Bounds on the charge gap of [12]annulene in the Hubbard model

The molecule is C₁₂H₁₂, with the SMILES C1=CC=CC=CC=CC=CC=C1. Its 12 carbons, numbered in that order, have one π orbital each, and the 12 bonds are 1–2–…–12 and 1–12. The Hamiltonian is H = −t Σ hᵢⱼ + U Σ nᵢ↑nᵢ↓, where hᵢⱼ = Σσ (c†ᵢσ cⱼσ + h.c.) hops along a bond. Here t = 1 and U = 6, so energies are in units of t.

E(N) is the lowest energy of this finite lattice model with N π electrons and any spin. We bound Δ = E(13) + E(11) − 2E(12), the model's ionization energy less its electron affinity.

Bounds are rounded outwards (lower ones down, upper ones up). Differences and percentages come from the printed numbers.

The Hückel levels are ±2, ±1.732 (twice), ±1 (twice) and 0 (twice), so 12 free electrons leave an open shell, with two in the two orbitals at 0. The graph is bipartite, so particle–hole symmetry gives E(13) = E(11) + 6.

energy | N = 11 | N = 12 | N = 13 | second difference
free electrons | −14.928 | −14.928 | −14.928 | 0.000
least interaction energy | 0 | 0 | 6 | 6
best determinant found (upper bounds) | −4.716 | −3.889 | 1.284 | 4.346
Lanczos vector (upper bounds) | −6.452 | −5.080 | −0.452 | 3.256

The Lanczos vectors have spins 1/2, 0 and 1/2. To prove Δ > 0, lower bounds on E(11) and E(13) must add up to more than 2×(−5.080) = −10.160. For each N we minimize ⟨H⟩ over moments for which ⟨A†B⟩ is a positive semidefinite matrix and ⟨A†(Σnᵢ − N)⟩ = 0, averaging over the 24 permutations of the atoms that preserve H, and verify the dual solution in interval arithmetic. For N = 11 and 13 every multiplet has a member with total Sᶻ = ½, so that is fixed too. Rung 0 draws A and B from 1, cᵢσ, nᵢ, nᵢ↑nᵢ↓, cᵢ↑cᵢ↓ and the spins Sᵢ, and each later rung adds a family, all together with adjoints, spin-rotated images and i ↔ j.

rung | added | most moments | seconds | E(11) ≥ | E(12) ≥ | E(13) ≥ | Δ ≥ | Δ ≤
0 | – | 63 | 0.4 | −14.929 | −14.929 | −8.929 | −13.698 | 22.954
1 | nᵢ↓cᵢ↑ on the 12 atoms | 87 | 0.5 | −8.231 | −6.377 | −2.231 | −0.302 | 5.850
2 | Sᶻᵢcⱼ↑ + S⁻ᵢcⱼ↓ on the 12 bonds | 162 | 1.0 | −7.491 | −5.718 | −1.491 | 1.178 | 4.532
3 | Sᶻᵢcₖ↑ + S⁻ᵢcₖ↓ on the 12 pairs i, k two bonds apart | 281 | 2.9 | −7.283 | −5.484 | −1.283 | 1.594 | 4.064
4 | S⁺ᵢcⱼ↓ on the 12 bonds | 446 | 9.0 | −7.267 | −5.484 | −1.267 | 1.626 | 4.064
5 | Sᵢ×Sⱼ on the 12 bonds | 462 | 9.4 | −7.265 | −5.456 | −1.265 | 1.630 | 4.008
6 | c†ᵢσ cⱼσ′ and cᵢσ cⱼσ′ on the 12 bonds | 592 | 12 | −7.250 | −5.443 | −1.250 | 1.660 | 3.982
7 | nᵢcⱼ↑ on the 12 bonds | 769 | 28 | −7.148 | −5.435 | −1.148 | 1.864 | 3.966

Rung 2 is the first to prove Δ > 0. By the last, 12 electrons are favoured over both 11 and 13 for every chemical potential between −5.080 + 7.148 = 2.068 and −1.148 + 5.080 = 3.932. Rung 3 shows that the determinants' 4.346 is too high. The last brackets on the three energies are 0.696, 0.355 and 0.696 wide, which makes that on Δ 2.102 wide, or 65% of the trial states' |Δ|.

Rung 7 gives these bounds when it is told less about the sector.

rung 7 with | E(11) ≥ | E(12) ≥ | E(13) ≥ | Δ ≥ | Δ ≤
no condition on Sᶻ | −7.198 | −5.435 | −1.198 | 1.764 | 3.966
only ⟨Σnᵢ⟩ = N | −7.198 | −5.435 | −1.198 | 1.764 | 3.966

These are some of the last rung's uncertified moments, with the symmetry-averaged trial states' in brackets.

moment | N = 11 | N = 12 | N = 13
⟨n₁⟩ | 0.917 (0.917) | 1.000 (1.000) | 1.083 (1.083)
Σ⟨nᵢ↑nᵢ↓⟩ | 0.589 (0.609) | 0.728 (0.702) | 1.589 (1.609)

For other values of U rung 7 gives:

U | E(11) | E(12) | E(13) | Δ ≥ | trial Δ | Δ ≤
1 | [−12.738, −12.627] | [−12.410, −12.249] | [−11.738, −11.627] | 0.022 | 0.244 | 0.566
2 | [−11.024, −10.727] | [−10.315, −10.041] | [−9.024, −8.727] | 0.034 | 0.628 | 1.176
4 | [−8.630, −8.041] | [−7.297, −6.920] | [−4.630, −4.041] | 0.580 | 1.758 | 2.512
8 | [−6.177, −5.478] | [−4.257, −3.962] | [1.823, 2.522] | 3.570 | 4.968 | 5.558
16 | [−4.369, −3.809] | [−2.195, −2.065] | [11.631, 12.191] | 11.392 | 12.512 | 12.772